Bounds on the lowest ²B₂ and ⁴B₂ levels of He₃³⁺ (isosceles triangle with apex angle 120°, R = 2 bohr)

Three electrons move in the continuum around fixed nuclei: He(1) and He(3) are each a distance R from He(2), at an angle of 120°, where R = 2. In atomic units Ĥ = h₁ + h₂ + h₃ + 1/r₁₂ + 1/r₁₃ + 1/r₂₃, with h = −∇²/2 − 2/r_He(1) − 2/r_He(2) − 2/r_He(3). Energies omit the nuclear repulsion, 2·4/2 + 4/3.464 ≈ 5.155. The point group is C2v, with He(1) at (0, 1.73, −0.33), He(2) at (0, 0, 0.67) and He(3) at (0, −1.73, −0.33). In each of the sectors ²B₂ (transforming like y) and ⁴B₂, the levels are E₀ ≤ E₁ ≤ …, with each multiplet counted once. Enclose E₀.

Bounds are rounded outwards (lower ones and ρ down, upper ones up). Percentage gaps come from the printed numbers.

The simplest bound unites the centres. With the hydrogen-like g_A = −∇²/2 − 6/r_A, h = (1/3)g_He(1) + (1/3)g_He(2) + (1/3)g_He(3), so dropping the repulsion and filling each g's shells gives at least −40.5 for doublets (1s² 2s) and −27 for quartets (1s 2s 2p). The states of h below −1.13 are counted by the eigenvalues above 1 of its Birman–Schwinger kernel. Expanding that in 1518 Sturmians, with a bound on the rest, shows that eigenvalue number 18 is at most 0.972, so there are only 17: 8×a₁ + 4×b₂ + 4×b₁ + a₂. Gaussian orbitals |i⟩ approximate those, and 3×b₂ + 4×a₁ + a₂ + 2×b₁ more allow for correlation. Bounds on their residuals prove h ≥ Σ eᵢ|i⟩⟨i| − 1.13(1 − P), where P projects on all 27. These are the main ones used below, with their radius about the centre of charge, their mean inverse distance from each kind of centre (which shows where they sit) and their e:

orbital | √⟨r²⟩ | ⟨1/r_He(1)⟩ | ⟨1/r_He(2)⟩ | e
1a₁ | 1.17 | 0.62 | 1.70 | −4.101
1b₂ | 1.85 | 1.15 | 0.54 | −3.595
2a₁ | 1.78 | 1.06 | 0.93 | −3.420
1b₁ | 1.87 | 0.47 | 0.66 | −2.188
3a₁ | 1.8 | 0.54 | 0.64 | −2.182
2b₂ | 2.1 | 0.56 | 0.68 | −1.929
4a₁ | 2.5 | 0.41 | 0.62 | −1.788
1a₂ | 2.4 | 0.49 | 0.45 | −1.714

Without repulsion a configuration has its bare energy, the sum of its e. Bazley's projection restores part of the repulsion: by Cauchy–Schwarz, 1/r₁₂ is at least the operator that is (Q r₁₂ Q)⁻¹ on a set Q of orbital pairs and 0 elsewhere. One use of it is to split Ĥ into pairs, as half the sum of hᵢ + hⱼ + 2/rᵢⱼ. Each term is then above −6.837 (³B₂) as a triplet and −6.907 (¹A₁) as a singlet. That gives (3/4)(−6.837 − 6.907) ≥ −10.308 for doublets, which have on average 3/2 pairs of each kind, and (3/2)(−6.837) ≥ −10.256 for quartets, whose three pairs are all triplets. With the three projected repulsions kept together, a state with an electron outside P is only known to lie above the other two electrons' bound plus that electron's −1.13. That is a ceiling on the bounds, at −7.435 − 1.13 = −8.565 for doublets and −7.247 − 1.13 = −8.377 for quartets. With all pairs in Q, the sectors with the lowest bounds are:

sector | lowest configuration | bare | configurations | E₀ ≥
²B₂ | (1a₁)² 1b₂ | −4.101 − 4.101 − 3.595 = −11.797 | 1688 | −10.085
²A₁ | (1a₁)² 2a₁ | −4.101 − 4.101 − 3.420 = −11.622 | 1808 | −9.916
²B₁ | (1a₁)² 1b₁ | −4.101 − 4.101 − 2.188 = −10.390 | 1588 | −8.666
²A₂ | (1a₁)² 1a₂ | −4.101 − 4.101 − 1.714 = −9.916 | 1468 | ceiling
⁴B₂ | 1a₁ 1b₂ 2a₁ | −4.101 − 3.595 − 3.420 = −11.116 | 753 | −9.808
⁴A₂ | 1a₁ 1b₂ 1b₁ | −4.101 − 3.595 − 2.188 = −9.884 | 708 | −8.524
⁴B₁ | 1a₁ 2a₁ 1b₁ | −4.101 − 3.420 − 2.188 = −9.709 | 716 | ceiling
⁴A₁ | 1a₁ 2a₁ 3a₁ | −4.101 − 3.420 − 2.182 = −9.703 | 748 | ceiling

The next bare energies in ²B₂ are 1a₁ 1b₂ 2a₁ at −11.116, 1b₂ (2a₁)² at −10.435 and (1a₁)² 2b₂ at −10.131. The next bare energies in ⁴B₂ are 1a₁ 1b₂ 3a₁ at −9.878, 1a₁ 1b₂ 4a₁ at −9.484 and 1a₁ 2a₁ 2b₂ at −9.450. With Q limited to pairs of the lowest orbitals (17 s in all), the ceiling and the first two levels' bounds are:

orbitals | ²B₂ ceiling | E₀ ≥ | E₁ ≥ | ⁴B₂ ceiling | E₀ ≥ | E₁ ≥
2 | −8.652 | −10.695 | −10.565 | −8.652 | −10.695 | −9.457
3 | −8.602 | −10.164 | −9.468 | −8.397 | −9.878 | −9.450
4 | −8.600 | −10.162 | −9.467 | −8.397 | −9.878 | −9.450
6 | −8.595 | −10.144 | −9.450 | −8.390 | −9.857 | −9.049
9 | −8.586 | −10.133 | −9.426 | −8.388 | −9.850 | −8.689
13 | −8.585 | −10.122 | −9.403 | −8.384 | −9.836 | −8.550
17 | −8.583 | −10.120 | −9.400 | −8.383 | −9.834 | −8.521
22 | −8.571 | −10.096 | −9.358 | −8.378 | −9.816 | −8.506
27 | −8.565 | −10.085 | −9.330 | −8.377 | −9.808 | −8.496

For a normalized ψ of K symmetrized correlated Gaussians, λ = ⟨Ĥ⟩ is an upper bound and r = (Ĥ − λ)ψ is the residual. If λ < ρ ≤ E₁, then (Ĥ − E₀)(Ĥ − ρ) ≥ 0, which gives Temple's E₀ ≥ λ − ‖r‖²/(ρ − λ). Even with half its kinetic energy, h is certified to stay above −6.8. So with T the electrons' kinetic energy and any s > 0, Ĥ + c ≥ (T + s)/2 for c = 20.4 + s/2. Dividing the product by Ĥ + c discounts the residual's short wavelengths, and gives the weighted bound E₀ ≥ λ − μ(ρ + c)/(ρ − λ) for a certified μ ≥ 2⟨r|(T + s)⁻¹|r⟩. Both norms are rounded up far enough to cover the rounding of λ.

²B₂ has ρ = −9.33, s = 5 and c = 22.9:

K | λ | ‖r‖² | μ | Temple's bound | weighted bound | seconds
4 | −9.783 | 12.3 | 0.336 | −37.0 | −19.849 | 0.2
8 | −9.944 | 9.40 | 0.149 | −25.3 | −13.238 | 0.5
16 | −10.006 | 6.83 | 0.0628 | −20.2 | −11.267 | 1.2
32 | −10.035 | 3.92 | 0.0217 | −15.60 | −10.453 | 3.2
64 | −10.044 | 2.53 | 0.00632 | −13.59 | −10.165 | 12
128 | −10.0470 | 1.23 | 0.00152 | −11.77 | −10.0758 | 45
256 | −10.04761 | 0.603 | 0.000309 | −10.888 | −10.05346 | 190

In the last row ρ − λ = 0.71761, so the weighted bound subtracts 0.000309·13.57/0.71761 ≤ 0.00585.

⁴B₂ has ρ = −8.496, s = 5 and c = 22.9:

K | λ | ‖r‖² | μ | Temple's bound | weighted bound | seconds
4 | −9.686 | 10.8 | 0.172 | −18.77 | −11.768 | 0.2
8 | −9.760 | 7.53 | 0.0521 | −15.72 | −10.354 | 0.5
16 | −9.782 | 4.89 | 0.0173 | −13.59 | −9.976 | 1.1
32 | −9.7895 | 2.41 | 0.00385 | −11.66 | −9.8324 | 3.3
64 | −9.7910 | 1.31 | 0.000931 | −10.81 | −9.8014 | 12
128 | −9.79138 | 0.707 | 0.000184 | −10.338 | −9.79343 | 48
256 | −9.791450 | 0.313 | 3.47×10⁻⁵ | −10.034 | −9.791836 | 200

In the last row ρ − λ = 1.295450, so the weighted bound subtracts 3.47×10⁻⁵·14.404/1.295450 ≤ 0.000386.

Here are the lower bounds together. In brackets is each one's gap to the best upper bound, relative to the ionization energy (the ion's ground energy, from a separate trial function, less this level's upper bound: −7.410 + 10.047 = 2.637 for ²B₂) and the mean electron repulsion (1.292 for ⁴B₂).

method | ²B₂ | ⁴B₂
united centres | −40.5 (1155%) | −27 (1332%)
bare | −11.797 (66%) | −11.116 (103%)
pairs | −10.308 (9.9%) | −10.256 (36%)
Bazley, 27 orbitals | −10.085 (1.4%) | −9.808 (1.3%)
Temple | −10.888 (32%) | −10.034 (19%)
weighted | −10.05346 (0.22%) | −9.791836 (0.030%)
E₀ ∈ | [−10.05346, −10.04761] | [−9.791836, −9.791450]

⁴B₂ − ²B₂ is in [0.255774, 0.262010], and the first row whose bound on ⁴B₂ proves that order is "Bazley, 27 orbitals". Adding at least 5.154 for the centres puts ²B₂ above −4.900, at least 1.100 above separated ground-state He⁺ + He⁺ + He⁺ (−2 − 2 − 2 = −6). Adding at least 5.154 for the centres puts ⁴B₂ above −4.638, at least 1.362 above separated ground-state He⁺ + He⁺ + He⁺. The lowest doublet is ²B₂, as the same methods give ²A₁ ≥ −9.916, ²B₁ ≥ −8.666 and at least −8.565 in every other sector. The lowest quartet is ⁴B₂, as the same methods give ⁴A₂ ≥ −8.524 and at least −8.377 in every other sector. The last trial functions have these means, which are not bounds (Σ runs over the electrons or their pairs, and equivalent centres are averaged):

state | kinetic energy | r₁₂ | Σ1/rᵢⱼ | Σ1/r_He(1) | Σ1/r_He(2)
²B₂ | 5.433 | 2.46 | 1.490 | 2.700 | 3.085
⁴B₂ | 6.432 | 2.64 | 1.292 | 2.831 | 3.095